The order of the low levels of two electrons on charges 5/2 and 3/4 at R = 1.5 bohr

Two electrons move in the continuum around fixed point charges: X(1) and X(2) are a distance R apart, where R = 1.5. In atomic units Ĥ = h₁ + h₂ + 1/r₁₂, with h = −∇²/2 − (5/2)/r_X(1) − (3/4)/r_X(2). Energies omit the Coulomb energy among the centres, (15/8)/1.5 = 1.25. The point group is C∞v, of whose rotations about the z axis only multiples of 45° are used to sort the states. Levels are numbered 1¹Σ⁺, 2¹Σ⁺, … in each sector. How much of their order can be proved?

Bounds are rounded outwards (lower ones down, upper ones up). Gaps come from the printed numbers.

The states of h below −0.27 are counted by the eigenvalues above 1 of its Birman–Schwinger kernel. Expanding that in 1300 Sturmians, with a bound on the rest, shows that eigenvalue number 31 is at most 0.909, so there are only 30: 10×σ + 6×π + 3×δ + φ. Gaussian orbitals |i⟩ approximate those, and 3×π + 5×σ + δ more allow for correlation. Bounds on their residuals prove h ≥ Σ eᵢ|i⟩⟨i| − 0.27(1 − P), where P projects on all 43. These are the main ones used below, with their radius about the centre of charge, their mean inverse distance from each kind of centre (which shows where they sit) and their e:

orbital | √⟨r²⟩ | ⟨1/r_X(1)⟩ | ⟨1/r_X(2)⟩ | e
1σ | 0.759 | 2.49 | 0.69 | −3.632
2σ | 1.66 | 0.76 | 1.14 | −1.478
1π | 1.94 | 0.69 | 0.53 | −1.152
3σ | 2.44 | 0.67 | 0.38 | −1.052
4σ | 3.2 | 0.41 | 0.45 | −0.628
5σ | 4.0 | 0.34 | 0.42 | −0.618
2π | 3.4 | 0.37 | 0.38 | −0.596

Without repulsion a configuration has its bare energy, the sum of its e. A state with an electron outside P is only known to lie above −3.632 − 0.27 = −3.902, a ceiling on every bound from these orbitals. Bazley's projection restores part of the repulsion: by Cauchy–Schwarz, 1/r₁₂ is at least the operator that is (Q r₁₂ Q)⁻¹ on a set Q of configurations and 0 elsewhere, so that replacement lowers every level. Here Q holds all 1849 products, and the true Ĥ in the same space gives upper bounds (12 s). Each gap is relative to the level's distance below the one-electron ion at −3.632.

level | leading configuration (uncertified) | its bare energy | lower | upper | gap
1¹Σ⁺ | (1σ)² 95% | −3.632 − 3.632 = −7.264 | −5.933 | −5.854 | 3.6%
1³Σ⁺ | 1σ 2σ 95% | −3.632 − 1.478 = −5.110 | −4.535 | −4.526 | 1.0%
2¹Σ⁺ | 1σ 2σ 88% | −3.632 − 1.478 = −5.110 | −4.445 | −4.418 | 3.4%
1³Π | 1σ 1π 90% | −3.632 − 1.152 = −4.784 | −4.238 | −4.232 | 1.0%
2³Σ⁺ | 1σ 3σ 90% | −3.632 − 1.052 = −4.684 | −4.209 | −4.205 | 0.70%
1¹Π | 1σ 1π 82% | −3.632 − 1.152 = −4.784 | −4.200 | −4.190 | 1.8%
3¹Σ⁺ | 1σ 3σ 79% | −3.632 − 1.052 = −4.684 | −4.165 | −4.154 | 2.1%
3³Σ⁺ | 1σ 5σ 74% | −3.632 − 0.618 = −4.250 | −3.975 | −3.967 | 2.4%
4¹Σ⁺ | 1σ 5σ 67% | −3.632 − 0.618 = −4.250 | −3.957 | −3.945 | 3.8%
4³Σ⁺ | 1σ 4σ 68% | −3.632 − 0.628 = −4.260 | −3.930 | −3.924 | 2.1%
5¹Σ⁺ | 1σ 4σ 69% | −3.632 − 0.628 = −4.260 | −3.928 | −3.921 | 2.4%
2³Π | 1σ 2π 74% | −3.632 − 0.596 = −4.228 | −3.923 | −3.917 | 2.1%
2¹Π | 1σ 2π 72% | −3.632 − 0.596 = −4.228 | −3.921 | −3.915 | 2.1%

The same calculation puts every other level at −3.908 or above, so exactly 5·1 + 2·2 + 4·3 + 2·6 = 33 states lie lower, counting each level's spin and spatial degeneracy. The proved order is 1¹Σ⁺ < 1³Σ⁺ < 2¹Σ⁺ < 1³Π < 2³Σ⁺ < 1¹Π < 3¹Σ⁺ < 3³Σ⁺ < 4¹Σ⁺ < {4³Σ⁺, 5¹Σ⁺, 2³Π, 2¹Π}, with chains of overlapping enclosures in braces. Within braces, 4³Σ⁺ lies below 2³Π and 2¹Π. Repulsion puts 2³Σ⁺ below 1¹Π, although 1σ 3σ starts 0.100 above 1σ 1π.

Separate Temple–Lehmann bounds with correlated Gaussians narrow 1¹Σ⁺ to [−5.8613023, −5.8612849], 1³Σ⁺ to [−4.5290680, −4.5289856] and 1³Π to [−4.233605, −4.233438].

Where one configuration makes up at least half of both a triplet and a singlet of the same symmetry, the best of these enclosures test Hund's rule. The means are those of the pure configuration in each spin:

configuration | levels | ⟨r₁₂⟩ | ⟨1/r₁₂⟩ | singlet − triplet | lower level
1σ 2σ | 1³Σ⁺, 2¹Σ⁺ | 1.88, 1.74 | 0.621, 0.774 | [0.0839856, 0.1110680] | triplet
1σ 1π | 1³Π, 1¹Π | 1.96, 1.83 | 0.612, 0.718 | [0.033438, 0.043605] | triplet
1σ 3σ | 2³Σ⁺, 3¹Σ⁺ | 2.26, 2.21 | 0.525, 0.637 | [0.040, 0.055] | triplet
1σ 5σ | 3³Σ⁺, 4¹Σ⁺ | 3.91, 3.90 | 0.314, 0.341 | [0.010, 0.030] | triplet
1σ 4σ | 4³Σ⁺, 5¹Σ⁺ | 3.13, 3.12 | 0.390, 0.410 | [−0.004, 0.009] | undecided
1σ 2π | 2³Π, 2¹Π | 3.33, 3.32 | 0.358, 0.367 | [−0.004, 0.008] | undecided